Density-matrix bounds for cyclic CH₄B₂ as its C–H bonds stretch, (4e, 4o)

The model geometry is planar C2v, with these bond lengths in Å: each B–C 1.58; B1–B2 1.51; C–H1, C–H2 1.09; B1–H3, B2–H4 1.19. Angles: H1–C–B1 154°, H3–B1–C 122°. From there C–H1 and C–H2 are set to r = 0.9, 1.09, 1.3, 1.6, 1.9, 2.2 and 2.7 Å, the pieces moving rigidly. At each point H is the Coulomb Hamiltonian of 4 electrons in the 4 natural orbitals of a ¹A₁ CASSCF/cc-pVDZ solution, with 8 inner orbitals (5 a₁, 1 b₁, 2 b₂) kept full. This finite model is defined by its integrals in double precision, and its lower bounds say nothing about the continuum.

Orbitals at 1.09 Å (C2v labels; main atomic weights):
1 (a₁): σ(C–H); H1/H2 1s 43%, C 2p 32%
2 (b₂): σ(C–H); C 2p 56%, H1/H2 1s 36%
3 (b₂): σ*(C–H); H1/H2 1s 61%, C 2p 36%
4 (a₁): σ*(C–H); H1/H2 1s 53%, C 2s 27%

E(r) is H's lowest singlet eigenvalue, in millihartree (mEh) from −89.460 hartree. The correlation energy will mean its depth below the restricted Hartree–Fock solution of H that is reached from Φ, the closed-shell determinant of these orbitals with most weight in that state. How do the lower bounds hold up along this path, and do MP2 or coupled cluster fall below them?

Energy bounds are rounded outwards (lower ones down, upper ones up), and MP2, CCSD and CCSD(T) energies towards E. The bounds' gaps, and the percentages that follow, come from the printed numbers.

⟨H⟩ is linear in the one- and two-electron density matrices (the moments), so its minimum under conditions that every state obeys is a lower bound, here certified in interval arithmetic. The minimizing moments are called the optimum. With annihilators a, occupations n = a†a and their total N, ⟨B†B⟩ ≥ 0 for any linear combination B of monomials aa (D), a†a† (Q) or a†a (G). For aaa (T1) or a†aa (T2), the three-electron terms cancel in ⟨B†B + BB†⟩ ≥ 0. The moments are spin-invariant, and obey the sum rules ⟨X(N − 4)⟩ = ⟨XS_z⟩ = 0 for X = 1 or a†a.

Full CI gives the trial state Ψ (¹A₁), which is numerically exact, so the gaps below are the lower bounds' own slack.
r | natural occupations | weight of Φ | correlation energy | E ≤
0.9 Å | 1.99 1.99 0.01 0.01 | 0.99 | 23.3 | 43.432
1.09 Å | 1.98 1.98 0.02 0.02 | 0.98 | 32.6 | −32.848
1.3 Å | 1.97 1.96 0.04 0.03 | 0.97 | 45.9 | 1.209
1.6 Å | 1.92 1.91 0.09 0.09 | 0.91 | 72.9 | 98.063
1.9 Å | 1.80 1.79 0.21 0.20 | 0.80 | 113 | 179.675
2.2 Å | 1.61 1.59 0.40 0.40 | 0.63 | 169 | 227.354
2.7 Å | 1.28 1.27 0.73 0.72 | 0.37 | 273 | 253.454

Lower bounds, with each gap as a share of the correlation energy:
r | DQ | DQG | DQG+T1 | DQG+T1+T2
0.9 Å | 15.8 (119%) | 42.725 (3.0%) | 43.407 (0.11%) | 43.429 (0.013%)
1.09 Å | −68.1 (108%) | −33.900 (3.2%) | −32.896 (0.15%) | −32.854 (0.018%)
1.3 Å | −46.1 (103%) | −0.317 (3.3%) | 1.116 (0.20%) | 1.193 (0.035%)
1.6 Å | 26.5 (98%) | 95.70 (3.2%) | 97.861 (0.28%) | 98.006 (0.078%)
1.9 Å | 75.7 (92%) | 176.18 (3.1%) | 179.257 (0.37%) | 179.575 (0.088%)
2.2 Å | 84.2 (85%) | 222.87 (2.7%) | 226.677 (0.40%) | 227.239 (0.068%)
2.7 Å | 50 (75%) | 250.76 (0.99%) | 253.192 (0.096%) | 253.394 (0.022%)
mean seconds | 0.01 | 0.02 | 0.02 | 0.05

Next is the DQG optimum, uncertified. An eigenvalue is the least value of a condition's mean square over B with coefficients of norm 1 (– if above −10⁻⁵).
r | DQG gap | largest difference from Ψ's occupations | T1 eigenvalue | T2 eigenvalue | gap closed by T1
0.9 Å | 0.707 | 0.0005 | −0.00048 | −0.00087 | 96%
1.09 Å | 1.052 | 0.0012 | −0.0010 | −0.0018 | 95%
1.3 Å | 1.526 | 0.0025 | −0.0021 | −0.0037 | 94%
1.6 Å | 2.363 | 0.0066 | −0.0084 | −0.014 | 91%
1.9 Å | 3.495 | 0.0086 | −0.019 | −0.032 | 88%
2.2 Å | 4.484 | 0.0069 | −0.031 | −0.053 | 85%
2.7 Å | 2.694 | 0.035 | −0.062 | −0.10 | 90%

At 1.09 Å, Ψ has the leading weights |2200⟩ 0.983, |1111⟩ 0.0073, |2020⟩ 0.0047 (digits are occupations of that point's natural orbitals, in order). The DQG optimum violates T1, for example on orbitals 1, 2 [σ(C–H)] and 4 [σ*(C–H)]. Take B₁ = a₄↑a₂↓a₂↑ and B₂ = a₄↑a₁↓a₁↑ (braces are anticommutators).
rounded mean of | Ψ | DQG
{B₁†, B₁} = n₂↑n₂↓n₄↑ + (1−n₂↑)(1−n₂↓)(1−n₄↑) = 1 − n₂↑ − n₂↓ − n₄↑ + n₂↑n₂↓ + n₂↑n₄↑ + n₂↓n₄↑ | 0.0082 | 0.0089
{B₂†, B₂} = n₁↑n₁↓n₄↑ + (1−n₁↑)(1−n₁↓)(1−n₄↑) | 0.0019 | 0.0010
{B₁†, B₂} = [n₄↑ + (1−n₄↑)]a†₂↑a†₂↓a₁↓a₁↑ = a†₂↑a†₂↓a₁↓a₁↑ | 0.0039 | 0.0042
In the last column the cross term's size exceeds the Cauchy–Schwarz limit √(0.0089×0.0010) = 0.0030. For B = B₁ − 2B₂, ⟨B†B + BB†⟩ = 0.0089 + 4×0.0010 − 4×0.0042 = −0.0039, against 0.0002 in Ψ. Alone, this 2×2 block gives E ≥ −33.806, closing 8.9% of the gap.

At 2.2 Å, where the DQG gap is largest in mEh, Ψ has the leading weights |2200⟩ 0.635, |1111⟩ 0.148, |2020⟩ 0.085. The DQG optimum violates T1, for example on orbitals 1, 2 [σ(C–H)] and 4 [σ*(C–H)]. Take B₁ = a₄↑a₂↓a₂↑ and B₂ = a₄↑a₁↓a₁↑.
rounded mean of | Ψ | DQG
{B₁†, B₁} = n₂↑n₂↓n₄↑ + (1−n₂↑)(1−n₂↓)(1−n₄↑) = 1 − n₂↑ − n₂↓ − n₄↑ + n₂↑n₂↓ + n₂↑n₄↑ + n₂↓n₄↑ | 0.164 | 0.174
{B₂†, B₂} = n₁↑n₁↓n₄↑ + (1−n₁↑)(1−n₁↓)(1−n₄↑) | 0.019 | −0.001
{B₁†, B₂} = [n₄↑ + (1−n₄↑)]a†₂↑a†₂↓a₁↓a₁↑ = a†₂↑a†₂↓a₁↓a₁↑ | 0.055 | 0.068
The last column's −0.001 for B₂ is already impossible, and the cross term makes it worse. For B = B₁ − 2B₂, ⟨B†B + BB†⟩ = 0.174 − 4×0.001 − 4×0.068 = −0.102, against 0.020 in Ψ. Alone, this 2×2 block gives E ≥ 224.41, closing 34% of the gap.

At 2.7 Å, Ψ has the leading weights |2200⟩ 0.371, |1111⟩ 0.224, |2020⟩ 0.153. The DQG optimum violates T1, for example on orbitals 1, 2 [σ(C–H)] and 4 [σ*(C–H)]. Take B₁ = a₄↑a₂↓a₂↑ and B₂ = a₄↑a₁↓a₁↑.
rounded mean of | Ψ | DQG
{B₁†, B₁} = n₂↑n₂↓n₄↑ + (1−n₂↑)(1−n₂↓)(1−n₄↑) = 1 − n₂↑ − n₂↓ − n₄↑ + n₂↑n₂↓ + n₂↑n₄↑ + n₂↓n₄↑ | 0.305 | 0.227
{B₂†, B₂} = n₁↑n₁↓n₄↑ + (1−n₁↑)(1−n₁↓)(1−n₄↑) | 0.004 | 0.000
{B₁†, B₂} = [n₄↑ + (1−n₄↑)]a†₂↑a†₂↓a₁↓a₁↑ = a†₂↑a†₂↓a₁↓a₁↑ | 0.034 | 0.105
In the last column B₂ has a mean square of about zero, which by Cauchy–Schwarz leaves no room for such a cross term. For B = B₁ − 2B₂, ⟨B†B + BB†⟩ = 0.227 + 4×0.000 − 4×0.105 = −0.193, against 0.185 in Ψ. Alone, this 2×2 block gives E ≥ 251.742, closing 36% of the gap.

MP2, CCSD (iterated from the CISD amplitudes) and CCSD(T) are floating-point values for the same H, on the restricted Hartree–Fock solution that Φ relaxes to. A value below a lower bound is marked with the first rung that shows it. Unmarked values lie above E.
r | HOMO–LUMO gap (hartree) | MP2 | CCSD | CCSD(T)
0.9 Å | 1.58 | 49.6 | 43.437 | 43.435
1.09 Å | 1.24 | −22.8 | −32.834 | −32.840
1.3 Å | 0.95 | 17.4 | 1.244 | 1.233
1.6 Å | 0.66 | 128.2 | 98.151 | 98.124
1.9 Å | 0.48 | 232.2 | 179.496 < DQG+T1+T2 | 179.44 < DQG+T1+T2
2.2 Å | 0.37 | 309.7 | 224.0 < DQG+T1 | 223.9 < DQG+T1
2.7 Å | 0.25 | 377.8 | 232.5 < DQG | 231.0 < DQG
CCSD is below this H's exact energy at 1.9 Å, 2.2 Å and 2.7 Å, at 2.7 Å by at least 253.394 − 232.5 = 20.894 mEh (7.7% of the correlation energy). CCSD(T) is below this H's exact energy at 1.9 Å, 2.2 Å and 2.7 Å, at 2.7 Å by at least 253.394 − 231.0 = 22.394 mEh (8.2% of the correlation energy).

One point's lower bound and another's upper bound enclose E(2.7 Å) − E(1.09 Å), which the trial energies put at 286.302.
conditions | at least | at most | width over that
DQG | 250.76 − (−32.848) = 283.608 | 253.454 − (−33.900) = 287.354 | 1.3%
DQG+T1 | 253.192 − (−32.848) = 286.04 | 253.454 − (−32.896) = 286.35 | 0.11%
DQG+T1+T2 | 253.394 − (−32.848) = 286.242 | 253.454 − (−32.854) = 286.308 | 0.023%
DQG proves that 1.09 Å is the lowest of these points in this orbital space, whereas DQ cannot rule out 1.3 Å.